Moment hierarchy for a compass-type model on a six-coordinated tetragonal net, K = (1, 0.5)

Spins 1/2 with Pauli matrices σ = (X, Y, Z) sit on an infinite six-coordinated tetragonal net. Its 3D cell has four sites (A1 to A4), and A4(−1,0,1) is A4 shifted by (−1,0,1) cells. Each cell's twelve bonds form two symmetry classes:
class 1, K₁ = 1: x-bonds A1–A4(−1,0,1), A1–A4(−1,0,−1); y-bonds A2–A3(0,1,1), A2–A3(0,1,−1) (making chains)
class 2, K₂ = 0.5: z-bonds A1–A2, A1–A2(0,0,−1), A1–A3, A1–A3(0,0,−1), A2–A4, A2–A4(0,0,1), A3–A4, A3–A4(0,0,1) (making one-dimensional strands)
H = Σ K σᵞᵢσᵞⱼ counts each bond once. Here γ is the bond's own axis. Bound the ground-state energy per site, e.

Bounds and proved ranges are rounded outwards (lower ends down, upper ends up). Gaps and percentages come from the printed numbers.

Let k₁, k₂ be the means of ⟨σᵞσᵞ⟩ over each class. Then e = k₁ + k₂. A symmetry that permutes the bonds' axes permutes X, Y and Z with them, by a rotation that includes time reversal if the permutation is odd. Squares give a first bound. Products are symmetrized, so that anticommuting strings cancel, and a string outside H is bounded by ±1.
Call A1 site 0 and A4(−1,0,1), A4(−1,0,−1), A2, A3, A2(0,0,−1), A3(0,0,−1) sites 1 to 6, with T₁ = X₀X₁+X₀X₂ and T₂ = Z₀Z₃+Z₀Z₄+Z₀Z₅+Z₀Z₆. For V = 2.8 + T₁ + 0.5 T₂,
  0 ≤ V² = 7.84 + 5.6 T₁ + 2.8 T₂ + T₁² + T₁T₂ + 0.25 T₂².
On average T₁ = 2k₁, T₂ = 4k₂, T₁² ≤ 4, T₁T₂ = 0 and T₂² ≤ 16, so 11.2 k₁ + 11.2 k₂ ≥ −15.84.
Multiplying by 5/56 gives e ≥ −1.4143.

Any state bounds e from above. These repeat a unit along the given cell vectors, perhaps with commuting or disjoint gates on top, so that interval arithmetic can evaluate them on the infinite lattice.
optimized unit | repeated by | e ≤
four unentangled spins | (1,0,0) (0,1,0) (0,0,1) | −1 + 10⁻⁶
four spins with 12 commuting gates exp(−iθSᶻSᶻ), one a bond, in local axes | (1,0,0) (0,1,0) (0,0,1) | −1.0610
one 12-site cluster | (1,0,0) (0,1,1) (0,0,3) | −1.1085
one 12-site cluster joined by three 4-site gates | (1,0,0) (0,1,0) (0,0,3) | −1.1318

The matrix ⟨P†Q⟩ over any list of operators is positive semidefinite in every state. A ground state averaged over symmetries keeps its energy, so entries can be equated under translations and 16 point operations, and many vanish or coincide by spin symmetries and time reversal. Optimizing over the remaining entries, or moments, is a semidefinite program, whose dual certificate is verified in interval arithmetic. The list is centred on A1, with 1 included, and reach is the sum of an operator's sites' distances from the centre, in bonds. For example, with A1, A4(−1,0,1), A2, A4(−1,0,−1) as sites 0 to 3, the matrix's real part includes
P \ Q | X₀ | X₁ | X₃ | iY₀Z₂
X₀ | 1 | k₁ | k₁ | −k₂
X₁ | k₁ | 1 | ⟨X₁X₃⟩ | 0
X₃ | k₁ | ⟨X₁X₃⟩ | 1 | 0
iY₀Z₂ | −k₂ | 0 | 0 | 1

rung | operators added (how many) | moments | e ≥ | relative gap to −1.1318 | uncertified k₁, k₂ | seconds
1 | X, Y, Z to reach 1 (21); H's own bond strings to reach 1 (6) | 8 | −1.4143 | 25% | −0.71, −0.71 | <0.1
2 | X, Y, Z to reach 4 (546); H's own bond strings to reach 5 (144) | 451 | −1.4143 | 25% | −0.71, −0.71 | 0.5
3 | other Pauli strings on bonds to reach 5 (1152) | 591 | −1.1788 | 4.2% | −0.48, −0.69 | 0.8
4 | products of spins two steps apart to reach 2 (342) | 1198 | −1.1646 | 2.9% | −0.43, −0.74 | 2
5 | three-spin products to reach 2 (405) | 1351 | −1.1603 | 2.5% | −0.44, −0.72 | 2
6 | other Pauli strings on bonds to reach 7 (2928); three-spin products to reach 5 (3105) | 4371 | −1.1511 | 1.7% | −0.41, −0.74 | 30
Three-spin products live on connected triples.

Starting from rung 5's −1.1603, each group of operators is either dropped or extended by one shell, and the extensions' gains were used to choose rung 6:
operators | e ≥ if dropped | next reach (how many) | moments | e ≥ if extended
X, Y, Z | −1.1774 | not run | – | –
H's own bond strings | −1.1609 | 7 (366) | 2505 | −1.1595
other Pauli strings on bonds | −1.1757 | 7 (2928) | 1498 | −1.1577
products of spins two steps apart | −1.1692 | 4 (2232) | 3069 | −1.1551
three-spin products | −1.1646 | 3 (1215) | 1449 | −1.1557
Dropping X, Y, Z costs most, 0.0171 or 60% of that rung's gap. Of the extensions that were run, that of products of spins two steps apart gains most, 0.0052 or 18% of that rung's gap.

Rung 6 raises the −1.4143 worked out above to −1.1511, with a separate certificate that isn't printed. So −1.1511 ≤ e ≤ −1.1318, which is 0.1318 to 0.1511 below the unentangled state's −1. Diagonalizing 16 sites with periods (1,0,0) (0,1,2) (0,1,−2) gives an uncertified −1.1548, which the lower bound rules out for the infinite lattice. Minimizing and maximizing a mean under rung 5 and e ≤ −1.1318 bounds it too.
symmetry-averaged mean | rung 6, uncertified | best trial state | proved range
k₁ | −0.412 | −0.279 | −0.764 to −0.213
k₂ | −0.739 | −0.852 | −0.919 to −0.367

At other values of K₂, rung 5 and a state with commuting gates, its repeating unit and angles chosen afresh for each row, give these bounds, beside the rung's uncertified means:
K₂ | e ≥ | e ≤ | relative gap | k₁ | k₂
−0.1 | −1.0026 | −1.0024 | 0.020% | −1.00 | 0.03
0.1 | −1.0026 | −1.0024 | 0.020% | −1.00 | −0.03
0.3 | −1.0284 | −1.0223 | 0.60% | −0.96 | −0.12
0.7 | −1.4994 | −1.4878 | 0.78% | −0.22 | −0.91
0.9 | −1.8739 | −1.8687 | 0.28% | −0.16 | −0.95
1.3 | −2.6495 | −2.6478 | 0.064% | −0.10 | −0.98